Sturmian bounds for He₂H₆⁹⁺ as a piece of the honeycomb lattice

Nuclei 1–8, of charges 1, 1, 1, 2, 2, 1, 1, 1, are fixed in the xy plane at (0,3), (2,3), (3,2), (5,2), (6,1), (8,1), (9,0) and (11,0), with x in units of 0.25 and y in units of 0.25√3. An electron in ℝ³, at distances r₁, …, r₈ from them, has H = −½Δ − 1/r₁ − 1/r₂ − 1/r₃ − 2/r₄ − 2/r₅ − 1/r₆ − 1/r₇ − 1/r₈ in atomic units. We enclose its ground energy E.

Bounds are rounded outwards (lower ones down, upper ones up), and the ratios Mv/v up for E's lower bound and down for its upper one. Gaps and percentages of −E come from the printed bounds.

The point group C₂h makes the sites within {1,8}, {2,7}, {3,6} and {4,5} equivalent. The table gives the distances Rᵢⱼ, the potential of the other charges Zⱼ, and ⟨H⟩ (rounded up) in each nucleus's own 1s orbital. Distances, overlaps and matrices are shown rounded, but used unrounded.
site | to 1 | to 2 | to 3 | to 4 | to 5 | to 6 | to 7 | to 8 | Σ Zⱼ/Rᵢⱼ | 1s energy
1 | 0 | 0.5 | 0.866 | 1.32 | 1.73 | 2.18 | 2.60 | 3.04 | 6.99 | −5.63
2 | 0.5 | 0 | 0.5 | 0.866 | 1.32 | 1.73 | 2.18 | 2.60 | 9.24 | −6.44
3 | 0.866 | 0.5 | 0 | 0.5 | 0.866 | 1.32 | 1.73 | 2.18 | 11.3 | −7.10
4 | 1.32 | 0.866 | 0.5 | 0 | 0.5 | 0.866 | 1.32 | 1.73 | 10.4 | −10.5
Site 4 gives E ≤ −10.5, and merging all 10 units of charge gives E ≥ −50.

In the inner product of −½Δ + k²/2, k/rᵢ = Σₙ Pᵢₙ/n, where Pᵢₙ projects on the n² Sturmians of shell n about site i (hydrogen orbitals, all with exponent k). So H ≥ −k²/2 exactly when K = Σ ZᵢPᵢₙ/n is at most k (Birman–Schwinger). Past shell N, replacing 1/n by 1/(N+1) raises K and gives a lower bound on E, while replacing it by 0 gives an upper bound. As Σₙ Pᵢₙ = 1, either leaves a finite matrix.

For N = 1, K ≤ 5 + ½Σ ZᵢPᵢ₁, and that sum's nonzero eigenvalues are those of Mᵢⱼ = S(Rᵢⱼ)Zⱼ, with the overlap S(R) = (1+kR)e^(−kR). For a positive v, the top one lies between the least and greatest (Mv)ᵢ/vᵢ (Collatz–Wielandt). At k = 6.3, S(0.5) = 0.178, S(0.866) = 0.028, S(1.32) = 0.0022 and the rest are under 0.0005. Here are M, with its columns summed over equivalent sites, and a v:
M | 1,8 | 2,7 | 3,6 | 4,5 | v | Mv/v
1 | 1.000 | 0.178 | 0.028 | 0.005 | 1 | 1.211
2 | 0.178 | 1.000 | 0.178 | 0.060 | 1 | 1.416
3 | 0.028 | 0.178 | 1.002 | 0.411 | 1 | 1.619
4 | 0.002 | 0.030 | 0.205 | 2.356 | 1 | 2.594
So K ≤ 5 + 2.594/2 ≤ 6.3, and E ≥ −19.845.
For the upper bound, K ≥ Σ ZᵢPᵢ₁. At k = 3.45, S(0.5) = 0.486, S(0.866) = 0.201, S(1.32) = 0.058, S(1.73) = 0.018, S(2.18) = 0.0046, S(2.60) = 0.0013 and the rest are under 0.0005. Here are M, with its columns summed over equivalent sites, and a v:
M | 1,8 | 2,7 | 3,6 | 4,5 | v | Mv/v
1 | 1.000 | 0.487 | 0.206 | 0.151 | 1 | 4.213
2 | 0.487 | 1.005 | 0.503 | 0.518 | 2 | 4.577
3 | 0.206 | 0.503 | 1.058 | 1.373 | 5 | 3.497
4 | 0.076 | 0.259 | 0.687 | 2.971 | 8 | 3.474
So K reaches 3.474 ≥ 3.45, and E ≤ −5.95125.

More shells, with k tuned, give these bounds in interval arithmetic. Only functions invariant under C₂h are needed, as the ground state is positive.
N | functions | tail 10/(N+1) | lower | upper | gap/(−E) | time
1 | 4 | 5 | −19.4 | −6.1 | 111% | 20 ms
2 | 16 | 10/3 | −14.2 | −8.5 | 47% | 10 ms
3 | 40 | 5/2 | −12.8 | −10.0 | 23% | 20 ms
4 | 80 | 2 | −12.4 | −11.0 | 12% | 20 ms
6 | 224 | 10/7 | −12.11 | −11.81 | 2.5% | 60 ms
8 | 480 | 10/9 | −12.064 | −11.968 | 0.80% | 0.2 s
12 | 1456 | 10/13 | −12.046 | −12.020 | 0.22% | 2.0 s
13 | 1820 | 5/7 | −12.044 | −12.024 | 0.17% | 3.2 s
From N = 8 to 13 the gap falls like N^−3.2. The upper bound passes site 4's −10.5 by N = 4. An uncertified Ritz calculation in 398 Gaussians gives −12.037.

A cut only misprices the weight beyond it. Here, uncertified, are the N = 13 trial state's weights ⟨Pᵢₙ⟩ in percent, the Gaussians' ⟨1/rᵢ⟩ = −∂E/∂Zᵢ, and the same derivative of the N = 2 lower bound.
site | n=1 | 2 | 3 | 4 | 5 | 6 | 7 | n>7 | ⟨1/rᵢ⟩ | at N=2
1 | 0.2 | 1.9 | 8.6 | 21.0 | 27.6 | 19.2 | 8.9 | 12.6 | 0.680 | 1.41
2 | 2.3 | 11.2 | 26.7 | 29.7 | 16.4 | 6.3 | 2.9 | 4.5 | 0.975 | 1.48
3 | 14.9 | 34.1 | 32.0 | 12.2 | 3.5 | 1.3 | 0.6 | 1.4 | 1.55 | 1.88
4 | 53.5 | 34.0 | 9.7 | 1.6 | 0.5 | 0.2 | 0.1 | 0.4 | 2.47 | 3.21
So ⟨−½Δ⟩ ≈ −12.04 + 2×0.680 + 2×0.975 + 2×1.55 + 4×2.47 ≈ 4.3. Cutting only some sites from 8 shells to 2 drops the lower bound from −12.07 to −13.03 for {1,8} (8.0% of −E), −12.60 for {2,7} (4.4%), −12.23 for {3,6} (1.3%) and −12.13 for {4,5} (0.50%).